A donor off centre in a square quantum well in a magnetic field

An electron between hard walls at z = 0 and 0.25 has H = ½(p + A)² − 1/r, with r measured from z = 0.09375 on the axis, and A = (−y, x), in effective atomic units. In the continuum, enclose E, the lowest level with L_z = 0, measured from 8π² + 1.

Bounds are rounded outwards (lower ones down, upper ones up), with the costs Δ rounded down, and θ and the lowest K up. Percentages come from the printed bounds, and the one after “at most” is rounded up.

With ρ the distance in the plane, 1/r ≤ 1/ρ, and dropping the diamagnetic term gives the two-dimensional level n = 1/2, E ≥ −2 − 1, the last term being B(L_z − 1)/2.

Subband n is sin(nπz/0.25). The next six subbands, 2, 3, 4, 5, 6 and 7, cost 3, 8, 15, 24, 35 and 48 times 8π² more than the lowest, or at least Δ = 236, 631, 1184, 1894, 2763 and 3789. Hydrogen's ground state and the diamagnetic inequality give ⟨1/r⟩ ≤ √(2⟨K⟩) for the whole kinetic energy K. The ratio of that bound to K's excess over the threshold falls as K grows. So in the higher subbands it is greatest at their lowest K, about 317, where it's √634/236 ≤ θ = 0.11. So 0.89Δ is left after the attraction. Let V(ρ) be the elements of 1/r from the lowest subband, with V₁ the diagonal one. Keeping that subband alone, the planar well of depth V₁ bounds E from above. Completing a square with each higher subband's remaining cost gives the deeper well W = V₁ + ΣV²/(0.89Δ), which bounds it from below. The table shows three of the V. Its W sums five, unrounded, and charges the rest of the variance to the sixth Δ.
ρ | 1/ρ | V₁ | V to 2 | V to 3 | V to 4 | variance of 1/r | W | 0.96/ρ + 0.05 + 0.5ρ²
0.01 | 100 | 34.9 | 15 | −9.1 | −14 | 670 | 36.3 | 96.1
0.02 | 50.0 | 25.9 | 8.8 | −5.6 | −6.7 | 170 | 26.3 | 48.1
0.03 | 33.3 | 20.9 | 5.8 | −3.9 | −3.6 | 64 | 21.1 | 32.1
0.05 | 20.0 | 15.2 | 2.9 | −2.1 | −1.2 | 14 | 15.2 | 19.3
0.09 | 11.1 | 9.79 | 1.0 | −0.76 | −0.21 | 1.6 | 9.79 | 10.7
0.1 | 10.0 | 8.97 | 0.80 | −0.61 | −0.14 | 1.0 | 8.98 | 9.66
0.3 | 3.33 | 3.28 | 0.048 | −0.040 | 0.0017 | 0.0039 | 3.28 | 3.30
0.4 | 2.50 | 2.48 | 0.021 | −0.017 | 0.0011 | 7.5e-4 | 2.48 | 2.53
0.8 | 1.25 | 1.25 | 0.0027 | −0.0023 | 2.0e-4 | 1.3e-5 | 1.25 | 1.57
1 | 1.00 | 0.998 | 0.0014 | −0.0012 | 1.1e-4 | 3.4e-6 | 0.998 | 1.51
The last column is proved to exceed W, so E ≥ −1 − 0.05 − 0.96²/(2·0.5²) ≥ −2.90. The mean squared separation along z is 0.0625·(19/192 − 0.5/π²) ≈ 0.00302, so far out V₁ ≈ 1/ρ − 0.00151/ρ³.

Fine staircases put V₁'s level between −2.37009 and −2.36637, so E ≤ −2.36637. All the V² add up to the variance of 1/r in the lowest subband, so W's sum can stop after a few terms, with the remainder charged to the next Δ:
terms | next Δ | lower | gap/binding | seconds
0 | 236 | −2.38130 | 0.63% | 0.5
1 | 631 | −2.37660 | 0.43% | 0.5
2 | 1184 | −2.37557 | 0.39% | 0.4
3 | 1894 | −2.37531 | 0.38% | 0.4
5 | 3789 | −2.37512 | 0.37% | 0.4
So one subband misses at most 0.37% of the binding energy, which is taken at the upper bound. The staircases' own error is 43% of the last gap.

The one-subband state has ⟨ρ⟩ ≈ 0.516 and ⟨V₁⟩ ≈ 3.16, and ⟨V²⟩/Δ is 0.77/236 ≈ 0.0033 for 2, 0.33/631 ≈ 5.2e-4 for 3, 0.50/1184 ≈ 4.2e-4 for 4, 0.031/1894 ≈ 1.6e-5 for 5 and 0.12/2763 ≈ 4.3e-5 for 6 (uncertified).

Scaling the whole geometry, with each E measured from its own subband:
width | θ | lower | upper | gap/binding
0.075 | 0.032 | −2.65114 | −2.64868 | 0.093%
0.15 | 0.064 | −2.51551 | −2.51072 | 0.19%
0.2 | 0.086 | −2.44081 | −2.43417 | 0.27%
0.25 | 0.11 | −2.37512 | −2.36637 | 0.37%
0.3 | 0.13 | −2.3166 | −2.3054 | 0.49%